Weighted clusters for the spin-1/2 ring-exchange model on the J₁–J₂ face-centred cubic lattice, J = (1, 0.3), K = 0.2

Spins 1/2 sit on the infinite J₁–J₂ face-centred cubic lattice. Its 3D cell has one site (A), and A(1,0,0) is A shifted by (1,0,0) cells. Each cell's nine bonds form two symmetry classes:
class 1, J₁ = 1: A–A(1,0,0), A–A(0,1,0), A–A(0,0,1), A–A(1,−1,0), A–A(1,0,1), A–A(0,1,1) (first neighbours, making a connected net)
class 2, J₂ = 0.3: A–A(1,1,1), A–A(1,−1,1), A–A(1,−1,−1) (second neighbours, making separate nets)
H = Σ J Sᵢ·Sⱼ + K Σ R counts each bond once, with K = 0.2 and ħ = 1. Each cell has a term R on the rings A–A(0,0,1)–A(1,−1,1)–A(1,−1,0), A–A(0,1,0)–A(1,1,1)–A(1,0,1) and A–A(0,1,1)–A(1,1,1)–A(1,0,0). It is the cyclic permutation of the four spins plus its inverse. Bound the ground-state energy per site, e.

Bounds are rounded outwards (lower ones down, upper ones up), and a tiny safety margin can shift even round values. Gaps and percentages come from the printed numbers.

Let c₁, c₂ be the means of ⟨S·S⟩ over each class and r that of ⟨R⟩ over the rings. Then e = 6c₁ + 0.9 c₂ + 0.6 r. One bond has S·S = −3/4, 1/4 at total spin 0, 1, with levels −0.75, 0.25 in class 1; −0.225, 0.075 in class 2. R lies between −2 and 2. Term by term, e ≥ −6 × 0.75 − 3 × 0.225 − 3 × 0.4 = −6.3750.

Any state bounds e from above. These repeat a unit along the given cell vectors, perhaps with commuting or disjoint gates on top, so that interval arithmetic can evaluate them on the infinite lattice.
optimized unit | repeated by | e ≤
six unentangled spins | (2,−1,0) (1,0,2) (1,−2,0) | −0.45 + 10⁻⁶
one 16-site cluster | (3,−1,1) (1,1,3) (0,2,0) | −0.6379
one 16-site cluster joined by four 4-site gates | (3,−1,1) (1,1,3) (0,2,0) | −0.6547

For Anderson's cluster bound, spread one cell's total couplings, 6 for c₁, 0.9 for c₂ and 0.6 for r, over the matching terms in a cluster, to make an operator W. Averaged over its symmetry copies, ⟨W⟩ = e in the ground state, so e ≥ λ for its lowest eigenvalue λ. The weights can be tuned, and other terms added with weights that cancel over equivalent places, since neither changes that average. These are six of 50 clusters tried with tuned weights, each the best trade-off of bound and simplicity in its size range, except II, picked as a weaker contrast:
I, a class-1 triangle with three of its 31 neighbours: A, A(1,0,0), A(0,0,−1), A(0,1,0), A(1,−1,0), A(1,−1,−1)
II, a 6-site simplex: A, A(1,0,0), A(0,0,−1), A(1,−1,0), A(0,−1,−1), A(1,−1,−1)
III, A with seven of its 18 neighbours: A, A(−1,0,0), A(0,1,1), A(0,−1,−1), A(0,−1,0), A(0,0,1), A(−1,1,0), A(−1,0,−1)
IV, a 6-site simplex with five of its 38 neighbours: A, A(1,0,0), A(0,0,−1), A(1,−1,0), A(0,−1,−1), A(1,−1,−1), A(−1,−2,−2), A(−1,−1,−1), A(0,−2,−1), A(−1,−1,−2), A(0,−2,−2)
V, A with twelve of its 18 neighbours: A, A(1,0,0), A(−1,0,0), A(0,1,0), A(0,−1,0), A(0,0,1), A(0,0,−1), A(1,−1,0), A(−1,1,0), A(1,0,1), A(−1,0,−1), A(0,1,1), A(0,−1,−1)
VI, a class-1 tetrahedron with twelve of its 36 neighbours: A, A(1,0,0), A(0,1,0), A(0,0,−1), A(1,1,0), A(1,−1,0), A(−1,1,0), A(1,0,1), A(1,0,−1), A(−1,0,−1), A(0,1,1), A(0,1,−1), A(0,−1,−1), A(1,1,1), A(1,−1,−1), A(−1,1,−1)

The table has certified lower bounds on e, with the number of free weights in brackets. The gap is from a row's best bound to the best trial state's energy, relative to 0.8047, that state's depth below the infinite-temperature energy 0.15.
cluster | sites | bonds by class | equal weights | tuned weights | added pair terms | added four-site terms | gap | seconds
I | 6 | 11+2 | −2.3617 | −2.2351 (6) | none free | −2.0544 (16) | 174% | 0.1
II | 6 | 12+3 | −2.4751 | none free | none free | none free | 226% | <0.1
III | 8 | 17+4 | −1.9473 | −1.8093 (6) | −1.8070 (7) | −1.6189 (29) | 120% | 0.3
IV | 11 | 24+10 | −2.1426 | −1.6037 (5) | none free | −1.5015 (13) | 105% | 0.7
V | 13 | 36+12 | −1.4887 | −1.3756 (1) | none free | −1.3634 (4) | 88% | 1
VI | 16 | 48+12 | −1.4592 | −1.2874 (3) | −1.2831 (4) | not run | 78% | 22
On VI, tuned weights close 21% of the gap from −1.4592 and added pair terms 0.53%.

Number the sites of V from 1 to 13. Each row's terms share its weight evenly.
for | terms | equal weight | mean in a ground state of that W | tuned weight
c₁ | 1–2, 1–3, 1–4, 1–5, 1–6, 1–7, 1–8, 1–9, 1–10, 1–11, 1–12, 1–13 | 2 | −0.083 | 3.3
c₁ | 2–4, 2–7, 2–8, 2–10, 3–5, 3–6, 3–9, 3–11, 4–7, 4–9, 4–12, 5–6, 5–8, 5–13, 6–10, 6–12, 7–11, 7–13, 8–10, 8–13, 9–11, 9–12, 10–12, 11–13 | 4 | −0.175 | 2.7
c₂ | 2–12, 2–13, 3–12, 3–13, 4–10, 4–11, 5–10, 5–11, 6–8, 6–9, 7–8, 7–9 | 0.9 | 0.003 | 0.9
r | 3–9–12–6, 4–12–10–2, 5–6–10–8, 11–3–5–13, 11–9–4–7, 13–7–2–8 | 0.6 | −1.043 | 0.6
Equal weights let c₁ be −0.175 on 2–4 but −0.083 on the equivalent 1–2. Tuning gives these two terms the weights 0.11 and 0.28, and both means become −0.118 in a mixture of the tuned W's lowest states. For total Sᶻ = 1/2, 3/2, 5/2, 7/2, 9/2, W's lowest levels are −1.3757, −1.3757, −1.2392, −0.5184, 0.2625, and no other sector goes below the least of them. With these rounded weights, interval Cholesky factorization proves W ≥ −1.3757, so e ≥ −1.3757. The table's −1.3756 comes from a separate certificate, with the weights tuned to seven decimals.

The best lower bound is the table's entry for VI with added pair terms, whose certificate isn't printed. So −1.2831 ≤ e ≤ −0.6547, which is 0.2047 to 0.8331 below the unentangled state's −0.45.
uncertified mean | optimum of cluster VI | best trial state | difference × coefficient in e
c₁ | −0.1221 | −0.0860 | 0.2166
c₂ | −0.0107 | 0.0176 | 0.0255
r | −0.9016 | −0.2578 | 0.3863
The last column adds up to 0.6284, which is cluster VI's gap.

Retuning cluster V, without added terms, at other values of K gives these bounds, beside its uncertified means:
K | e ≥ | c₁ | c₂ | r
−0.4 | −2.2738 | −0.14 | 0.19 | 1.35
−0.2 | −1.4694 | −0.14 | 0.18 | 1.33
0 | −0.8180 | −0.12 | −0.08 | −0.21
0.4 | −2.0090 | −0.11 | −0.04 | −1.07
0.6 | −2.6562 | −0.11 | −0.06 | −1.08
1 | −4.0061 | −0.03 | −0.42 | −1.16
Used as a trial state at another K, the original ground state has energy e + (3r)(K − 0.2), which can't be below that row's bound. Since e ≤ −0.6547, K = 1 gives r ≥ (−4.0061 + 0.6547)/2.4 ≥ −1.397 and K = 0 gives r ≤ (−0.8180 + 0.6547)/(−0.6) ≤ 0.273.